Three-index conditions on a few orbitals: the methylperoxy radical (CH₃OO), (5e, 5o)

The model geometry is Cs, with these bond lengths in Å: O1–O2 1.29; C–O2 1.43; C–H1 1.09; C–H2, C–H3 1.09. Angles: O1–O2–C 112°, H1–C–O2 106°, H2–C–O2 109°. Dihedrals: H2–C–O2–O1 −60°, H1–C–O2–O1 180°. H is the Coulomb Hamiltonian of 5 electrons in the 5 natural orbitals of a ²A″ CASSCF/cc-pVDZ solution, with 10 inner orbitals (9 a′, 1 a″) kept full. This finite model is defined by its integrals in double precision, and its lower bounds say nothing about the continuum.

Orbitals (Cs labels; main atomic weights):
1 (a′): σ(C–H2, C–H3); H2/H3 1s 44%, C 2p 31%
2 (a″): σ(C–H2, C–H3); C 2p 55%, H2/H3 1s 44%
3 (a″): π*(O1–O2); O1 2p 86%, O2 2p 14%
4 (a′): σ*(C–H2, C–H3); H2/H3 1s 52%, C 2s 26%
5 (a″): σ*(C–H2, C–H3); H2/H3 1s 54%, C 2p 39%

The determinant Φ with occupations |22100⟩ and unpaired spins up lies at −189.2116 hartree. E is H's lowest doublet eigenvalue, in millihartree (mEh) from there, and −E will be called the correlation energy. On which orbitals must T1 and T2′ be imposed to mend the DQG lower bound?

Energy bounds are rounded outwards (lower ones down, upper ones up). The gaps and percentages that follow come from the printed numbers.

⟨H⟩ is linear in the one- and two-electron density matrices (the moments), so its minimum under conditions that every state obeys is a lower bound, here certified in interval arithmetic. The minimizing moments are called the optimum. With annihilators a, occupations n = a†a and their total N, ⟨B†B⟩ ≥ 0 for any linear combination B of monomials aa (D), a†a† (Q) or a†a (G). For aaa (T1) or a†aa (T2), the three-electron terms cancel in ⟨B†B + BB†⟩ ≥ 0. T2′ is ⟨B†B + CC†⟩ ≥ 0, where C is of type a†aa and B adds single annihilators to it. With S_z = S = 1/2, the sum rules are ⟨X(N↑ − 3)⟩ = ⟨X(N↓ − 2)⟩ = ⟨XS₊⟩ = 0 for X = 1 or a†a.

Full CI (39 ²A″ functions) gives a state Ψ with the leading weights |22100⟩ 0.981, |11111⟩ 0.0079, |20102⟩ 0.0045, |02120⟩ 0.0037, |20120⟩ 0.0015, |02102⟩ 0.00060 and occupations 1.983, 1.980, 1.000, 0.019, 0.018. Ψ proves E ≤ −35.1641 and is numerically exact, so a lower bound's gap to that is its own slack. DQG gives E ≥ −36.056 in 0.06 s, a gap of 0.8919 mEh, or 2.5% of the correlation energy.

Restricted to k orbitals, T1 and T2′ are matrices with one row for each operator, or C(2k,3) + 2k C(2k,2) + 2k rows. The DQG optimum, with (uncertified) occupations 1.982, 1.980, 1.000, 0.018, 0.020, violates them by over 10⁻⁵ on 2 of the 10 pairs, 7 of the 10 triples and 5 of the 5 quadruples of orbitals. An eigenvalue is the least value of a condition's mean square over B with coefficients of norm 1. Each line below adds the conditions on one of the most violated sets to DQG, or on all sets of a size at once, as separate matrices.
orbitals | rows | lowest eigenvalue | E ≥ | DQG gap closed
{4,5} | 32 | −0.00084 | −36.049 | 0.8%
{1,2} | 32 | −0.00082 | −36.050 | 0.7%
{1,4,5} | 116 | −0.0012 | −35.693 | 41%
{1,2,5} | 116 | −0.0011 | −35.766 | 33%
{2,4,5} | 116 | −0.0011 | −35.735 | 36%
{1,2,4,5} | 288 | −0.0020 | −35.2571 | 90%
{1,3,4,5} | 288 | −0.0012 | −35.577 | 54%
{1,2,3,5} | 288 | −0.0011 | −35.683 | 42%
{2,3,4,5} | 288 | −0.0011 | −35.611 | 50%
all pairs | 320 | – | −36.049 | 0.8%
all triples | 1160 | – | −35.527 | 59%
all quadruples | 1440 | – | −35.2265 | 93%

Now grow the best of those quadruples, 1, 2 [σ(C–H2, C–H3)] and 4, 5 [σ*(C–H2, C–H3)], by adding each time the orbital that exposes the lowest eigenvalue. The DQG optimum violates T1 on the set. Take B₁ = a₄↓a₄↑a₂↑ and B₂ = a₅↓a₅↑a₂↑ (braces are anticommutators).
rounded mean of | Ψ | DQG
{B₁†, B₁} = n₂↑n₄↑n₄↓ + (1−n₂↑)(1−n₄↑)(1−n₄↓) = 1 − n₂↑ − n₄↑ − n₄↓ + n₂↑n₄↑ + n₂↑n₄↓ + n₄↑n₄↓ | 0.0083 | 0.0094
{B₂†, B₂} = n₂↑n₅↑n₅↓ + (1−n₂↑)(1−n₅↑)(1−n₅↓) | 0.0022 | 0.0014
{B₁†, B₂} = [n₂↑ + (1−n₂↑)]a†₄↑a†₄↓a₅↓a₅↑ = a†₄↑a†₄↓a₅↓a₅↑ | 0.0042 | 0.0048
In the last column the cross term's size exceeds the Cauchy–Schwarz limit √(0.0094×0.0014) = 0.0036. For B = B₁ − 2B₂, ⟨B†B + BB†⟩ = 0.0094 + 4×0.0014 − 4×0.0048 = −0.0042, against 0.0003 in Ψ.
The DQG optimum violates T2′ on the set. Take B₁ = a†₄↑a₅↓a₁↓ and B₂ = a†₅↑a₄↓a₁↓.
rounded mean of | Ψ | DQG
{B₁†, B₁} = n₁↓(1−n₄↑)n₅↓ + (1−n₁↓)n₄↑(1−n₅↓) = n₄↑ − n₁↓n₄↑ + n₁↓n₅↓ − n₄↑n₅↓ | 0.0083 | 0.0094
{B₂†, B₂} = n₁↓n₄↓(1−n₅↑) + (1−n₁↓)(1−n₄↓)n₅↑ | 0.0022 | 0.0015
{B₁†, B₂} = −[n₁↓ + (1−n₁↓)]a†₅↑a†₅↓a₄↓a₄↑ = −a†₅↑a†₅↓a₄↓a₄↑ | −0.0042 | −0.0048
In the last column the cross term's size exceeds the Cauchy–Schwarz limit √(0.0094×0.0015) = 0.0038. For B = B₁ + 2B₂, ⟨B†B + BB†⟩ = 0.0094 + 4×0.0015 − 4×0.0048 = −0.0038, against 0.0003 in Ψ. With 288 rows on {1,2,4,5} (0.2 s), E ≥ −35.2571: 90% of the DQG gap is closed.

Orbital 3 [π*(O1–O2)] comes last. The previous optimum violates T1 on the enlarged set. Take B₁ = a₅↓a₃↓a₁↑, B₂ = a₅↓a₄↑a₂↓ and B₃ = a₅↓a₄↓a₂↑.
rounded mean of | Ψ | optimum
{B₁†, B₁} = n₁↑n₃↓n₅↓ + (1−n₁↑)(1−n₃↓)(1−n₅↓) = 1 − n₁↑ − n₃↓ − n₅↓ + n₁↑n₃↓ + n₁↑n₅↓ + n₃↓n₅↓ | 0.005215 | 0.005235
{B₂†, B₂} = n₂↓n₄↑n₅↓ + (1−n₂↓)(1−n₄↑)(1−n₅↓) | 0.002628 | 0.002624
{B₃†, B₃} = n₂↑n₄↓n₅↓ + (1−n₂↑)(1−n₄↓)(1−n₅↓) | 0.000418 | 0.000408
{B₁†, B₂} = [n₅↓ + (1−n₅↓)]a†₁↑a†₃↓a₄↑a₂↓ = a†₁↑a†₃↓a₄↑a₂↓ | −0.000062 | −0.000211
{B₁†, B₃} = [n₅↓ + (1−n₅↓)]a†₁↑a†₃↓a₄↓a₂↑ = a†₁↑a†₃↓a₄↓a₂↑ | 0.000412 | 0.000516
{B₂†, B₃} = [n₅↓ + (1−n₅↓)]a†₂↓a†₄↑a₄↓a₂↑ = a†₂↓a†₄↑a₄↓a₂↑ | 0.000984 | 0.000979
For B = B₁ + 3B₂ − 8B₃, the last column gives ⟨B†B + BB†⟩ = 0.005235 + 9×0.002624 + 64×0.000408 − 6×0.000211 − 16×0.000516 − 48×0.000979 = −0.001551, against 0.001423 in Ψ.
The previous optimum violates T2′ on the enlarged set. Take B₁ = a†₂↑a₄↓a₃↓, B₂ = a†₄↑a₄↓a₁↓ and B₃ = a†₂↑a₂↓a₁↓.
rounded mean of | Ψ | optimum
{B₁†, B₁} = (1−n₂↑)n₃↓n₄↓ + n₂↑(1−n₃↓)(1−n₄↓) = n₂↑ − n₂↑n₃↓ − n₂↑n₄↓ + n₃↓n₄↓ | 0.984561 | 0.984497
{B₂†, B₂} = n₁↓(1−n₄↑)n₄↓ + (1−n₁↓)n₄↑(1−n₄↓) | 0.002619 | 0.002614
{B₃†, B₃} = n₁↓(1−n₂↑)n₂↓ + (1−n₁↓)n₂↑(1−n₂↓) | 0.000385 | 0.000387
{B₁†, B₂} = −[n₄↓ + (1−n₄↓)]a†₃↓a†₄↑a₂↑a₁↓ = −a†₃↓a†₄↑a₂↑a₁↓ | −0.004210 | −0.005496
{B₁†, B₃} = [(1−n₂↑) + n₂↑]a†₃↓a†₄↓a₂↓a₁↓ = a†₃↓a†₄↓a₂↓a₁↓ | 0.001940 | 0.004247
{B₂†, B₃} = [n₁↓ + (1−n₁↓)]a†₂↑a†₄↓a₄↑a₂↓ = a†₂↑a†₄↓a₄↑a₂↓ | 0.000984 | 0.000979
For B = B₁ + 41B₂ − 107B₃, the last column gives ⟨B†B + BB†⟩ = 0.984497 + 1681×0.002614 + 11449×0.000387 − 82×0.005496 − 214×0.004247 − 8774×0.000979 = −0.139882, against 0.400969 in Ψ. With 580 rows on {1,2,3,4,5} (0.5 s), E ≥ −35.1661: 99.8% of the DQG gap is closed, and 0.0020 mEh (0.0057% of the correlation energy) is left.

Leaving one orbital out loses part of the full gain, from DQG to T1 and T2′ on all orbitals:
orbital | occupation in Ψ | E ≥ | share of the full gain lost
1 [σ(C–H2, C–H3)] | 1.983 | −35.611 | 50%
2 [σ(C–H2, C–H3)] | 1.980 | −35.577 | 46%
3 [π*(O1–O2)] | 1.000 | −35.2571 | 10%
4 [σ*(C–H2, C–H3)] | 0.019 | −35.683 | 58%
5 [σ*(C–H2, C–H3)] | 0.018 | −35.650 | 54%

So 4 of the 5 orbitals, with 50% of the rows, bring 90% of what all 5 gain.